Three bosons in a harmonic trap with a dimple, in one dimension

Three bosons (ħ = m = 1) move in the continuum on the whole line, in the potential v(x) = 0.25x² − exp(−x²). They have the softened dipolar repulsion w(r) = 0.5/(r² + 1)^(3/2). E is the lowest level, and E′ the second level.

Bounds, including those on v, orbital energies and Onsager's cost, are rounded outwards (lower ones down, upper ones up). Gaps and the percentage recovered come from the printed numbers.

Cutting the line at ±6 with Neumann conditions can only lower E, and v ≥ 8.999 outside. With one, two or three particles out there, their repulsion dropped and the rest bounded as below, the energy is at least −0.392 + 8.999 = 8.607, −0.339 + 2 × 8.999 = 17.659 or 3 × 8.999 = 26.997. So a lower bound for |x| < 6 holds on the whole line, up to 8.607.

Inside the cuts, orbitals 1 to 5 have energies of at least −0.339, 0.759, 1.561, 2.296, 3.025. Dropping w gives E ≥ −3 × 0.339 = −1.017.

Onsager: w is positive definite, so the three particles with countercharges 0.8, 1.1 and 0.8 at −0.75, 0 and 0.75 have energy ≥ 0, self-terms included. In place of their repulsion, v gains 0.8w(|x + 0.75|) + 1.1w(|x|) + 0.8w(|x − 0.75|), at a cost of ½(3 + 0.8² + 1.1² + 0.8²)w(0) + 1.76w(0.75) + 0.64w(1.5) ≤ 1.878. The new levels inside the cuts give E ≥ 3 × 0.452 − 1.878 = −0.522, recovering 59% of w's effect (about 0.843).

A preliminary trial state gives E ≤ −0.17. Bazley's inequality w ≥ P[P(w + c)⁻¹P]⁻¹P − c holds for any projection P and shift c > 0. If P keeps the orbital products with energy under the cutoff −0.17 + 3c, all others stay at or above −0.17, and a finite matrix gives the bound. Projected singly, the pairs in the orbitals (1,1,1), even or odd under exchange, would trade means for harmonic means:
pair | number | ⟨w⟩ | 1/⟨1/(w + 0.05)⟩ − 0.05
(1,1) even | 3 | 0.293 | 0.204
First order is about −1.017 + 3 × 0.293 ≈ −0.138. The cutoff −0.02 keeps one state and gives −0.402. The best trial state's main configurations in the first eight orbitals have these uncertified weights.
orbitals | energy | in that matrix's lowest state | in the best trial state
(1,1,1) | −3 × 0.339 = −1.017 | 1.0000 | 0.9801
(1,1,3) | −2 × 0.339 + 1.561 = 0.883 | left out | 0.0142
(1,2,2) | −0.339 + 2 × 0.759 = 1.179 | left out | 0.0044
(1,1,5) | −2 × 0.339 + 3.025 = 2.347 | left out | 0.0005
(1,2,4) | −0.339 + 0.759 + 2.296 = 2.716 | left out | 0.0004
all others | – | under 0.0005 | 0.0004

Rayleigh–Ritz with walls at ±6 gives upper bounds, and gaps are relative to w's effect, 0.843.
c | cutoff | Neumann states | lower | upper | gap | time
0.05 | −0.02 | 1 | −0.41 | −0.13 | 33% | 20 ms
0.5 | 1.33 | 4 | −0.205 | −0.169 | 4.3% | 20 ms
1 | 2.83 | 10 | −0.184 | −0.172 | 1.4% | 30 ms
2 | 5.83 | 36 | −0.1762 | −0.1739 | 0.27% | 30 ms
3 | 8.83 | 92 | −0.17489 | −0.17422 | 0.079% | 30 ms
7 | 20.83 | 773 | −0.174393 | −0.174368 | 0.0030% | 0.25 s
At the fixed cutoff 8.83, c = 0.15 gives −0.18068, c = 1.5 gives −0.17547, c = 3 gives −0.17489 and c = 3.3 gives only the omitted states' 8.83 − 3 × 3.3 = −1.07. Altogether −0.174393 ≤ E ≤ −0.174368.

The same method encloses the other states.
state | bound without w (inside the cuts) | main orbitals and weight | lower | upper | minus E
second level | 0.081 | (1,1,2), 97% | 0.857006 | 0.857026 | [1.031374, 1.031419]
third level | 0.883 | (1,1,3), 92% | 1.466105 | 1.466128 | [1.640473, 1.640521]

Other repulsions give:
w | E | E′ − E
0.05/(r² + 1)^(3/2) | [−0.92667, −0.92666] | [1.09188, 1.09191]
0.125/(r² + 1)^(3/2) | [−0.79673, −0.79671] | [1.08272, 1.08276]
0.25/(r² + 1)^(3/2) | [−0.58410, −0.58406] | [1.06660, 1.06668]
0.75/(r² + 1)^(3/2) | [0.21290, 0.21309] | [0.99247, 0.99282]